The ground-state spin of Cr₁₀ as a 10-site fragment of the face-centred cubic lattice

All 10 sites are Cr³⁺ (s = 3/2). H = Σ J Sᵢ·Sⱼ over 13 bonds (model values, cm⁻¹):
J = 20 on 1–2, 1–3, 1–4, 2–7, 2–9, 3–8, 3–10, 7–9, 8–10
J = 16 on 2–4, 3–4, 4–5, 4–6
Without diagonalizing, which total spin from 0 to 15 has the least energy E(S)? M is the total Sᶻ.

Bounds are rounded outwards (lower ones down, upper ones up). Differences and the percentage come from the printed bounds.

Lieb–Mattis fails on the loop 1–2–4–1, with its 3 antiferromagnetic bonds. A best collinear state turns 2, 3, 5, 6 down and frustrates 1–4, 7–9, 8–10, for an energy −549 + 2×135 = −279 and |M| = 3. Others tie with it at |M| = 0.

S(A) sums the spins on the sites A, and a ⊗ b → c gives the sizes of two spins and of their sum. In a coupled state Sᵢ acts as gᵢS(A) (projection theorem), with g = 1 at first. Joining A to B adds the energy K times the product S(A)·S(B), where K = Σ J gᵢgⱼ over the bonds between them:
  Align S(2,3) to 3: g = 1/2.
  Align S(5,6) to 3: g = 1/2.
  S₇ with S₉, 3/2 ⊗ 3/2 → 1: product (2 − 3.75 − 3.75)/2 = −2.75, K = 20, energy −55; g scales by 1/2 and 1/2.
  S₄ with S(7,9), 3/2 ⊗ 1 → 5/2: product (8.75 − 3.75 − 2)/2 = 1.5, K = 0, energy 0; g scales by (3.75 + 1.5)/8.75 = 3/5 and 2/5.
  S₁ with S(2,3), 3/2 ⊗ 3 → 3/2: product (3.75 − 3.75 − 12)/2 = −6, K = 2×20×(1/2) = 20, energy −120; g scales by (3.75 − 6)/3.75 = −3/5 and 8/5.
  S₈ with S₁₀, 3/2 ⊗ 3/2 → 1: product (2 − 3.75 − 3.75)/2 = −2.75, K = 20, energy −55; g scales by 1/2 and 1/2.
  S(1,2,3) with S(5,6), 3/2 ⊗ 3 → 9/2: product (24.75 − 3.75 − 12)/2 = 4.5, K = 0, energy 0; g scales by (3.75 + 4.5)/24.75 = 1/3 and 2/3.
  S(1,2,3,5,6) with S(4,7,9), 9/2 ⊗ 5/2 → 2: product (6 − 24.75 − 8.75)/2 = −13.75, K = 20×(−1/5)×(3/5) + 2×16×(4/15)×(3/5) + 2×20×(1/5)×(4/15) + 2×16×(1/3)×(3/5) = 844/75, energy −2321/15; g scales by (24.75 − 13.75)/6 = 11/6 and −5/6.
  S(1…7,9) with S(8,10), 2 ⊗ 1 → 1: product (2 − 6 − 2)/2 = −3, K = 2×20×(22/45)×(1/2) = 88/9, energy −88/3.
So min E ≤ −2×55 − 120 − 2321/15 − 88/3 = −6211/15, with S = 1. A matrix-product state certifies E(1) ≤ −428.48. Any sector with a lower bound above that is out.

Split H − 40M into solvable pieces, whose minima add up to a lower bound. M′ is a piece's own M:
  4 S₁·S(2,3) is least at 3/2 ⊗ 3 → 3/2: 4×(−6) = −24
  16 S₄·S(5,6) − 40M′ is least at 3/2 ⊗ 3 → 3/2: 16×(−6) − 40×(3/2) = −156
  5 S(1,2,4)² is least at spin 1/2: 5×0.75 = 3.75; likewise S(1,3,4)²
  10 S(2,7,9)² − 40M′ is least at spin 3/2: 10×3.75 − 40×(3/2) = −22.5; likewise S(3,8,10)²
  6 S(1,4)·S(2,3) is least at 3 ⊗ 3 → 0: 6×(−12) = −72
Bonds in several pieces get their full J: 10 + 6 + 4 = 20 on 1–2; 2×10 = 20 on 1–4; 10 + 6 = 16 on 2–4 (and bonds equivalent by symmetry). The pieces' fields total 0 on 1; 40 on 2…10. The field missing on single spins costs at most 40×(3/2) = 60. Subtract the squares' s(s+1) terms, 337.5. The sum is −24 − 156 + 2×3.75 − 2×22.5 − 72 − 60 − 337.5 = −687, so at M = S, E(S) ≥ −687 + 40S. That reaches −428.48 at S ≈ 6.46, and excludes S ≥ 7.

A moment bound minimizes ⟨H⟩ requiring only ⟨O†O⟩ ≥ 0 for spin polynomials O of a given degree (at degree 3, scalars and vectors on connected sites), and that S² acts as S(S+1) in the moments used. Optimality adds two facts about a sector's lowest state: ⟨[H, Sᵢ·Sⱼ×Sₖ]⟩ = 0, and ⟨[O, [H, O]]⟩ ≥ 0 for O = Σ c Sᵢ·Sⱼ. Certified bounds on E(S) (costs are for S = 1), with a dash where one wasn't run:
S | multiplets | degree 1 (15 moments, <0.1 s) ≥ | degree 2 (216, 0.1 s) ≥ | + optimality (216, 0.2 s) ≥ | + degree 3 (658, 0.8 s) ≥ | trial ≤
0 | 4269 | −540.01 | −427.04 | −426.64 | −425.50 | −420.14
1 | 11,925 | −541.72 | −432.42 | −431.91 | −429.53 | −428.48
2 | 17,225 | −541.24 | −433.94 | −433.26 | −429.37 | −428.08
3 | 19,425 | −537.14 | −428.82 | −427.80 | – | −419.61
4 | 18,657 | −528.33 | −415.42 | – | – | –
5 | 15,753 | −513.93 | −393.78 | – | – | –
6 | 11,845 | −493.32 | −364.15 | – | – | –
The spins not listed are already excluded.

Degree 1 removes none; degree 2 removes S = 0, 4, 5 and 6; optimality removes S = 3; degree 3 removes none. E(1) is enclosed to 1.05 cm⁻¹ (0.25% of 428.48). The bounds don't decide between S = 1 and 2. The trial energy for S = 2 is 0.4 cm⁻¹ above that for 1, and E(2) is enclosed to 1.29. The collinear 0 and 3 are ruled out.

Uncertified mean ⟨Sᶻᵢ⟩ at M = S = 1 in the last relaxation (trial state in brackets): −0.10 (−0.48) on {1}, 0.34 (0.54) on {2,3}, −0.68 (−0.74) on {4}, 0.87 (0.99) on {5,6}, −0.16 (−0.21) on {7,8,9,10}.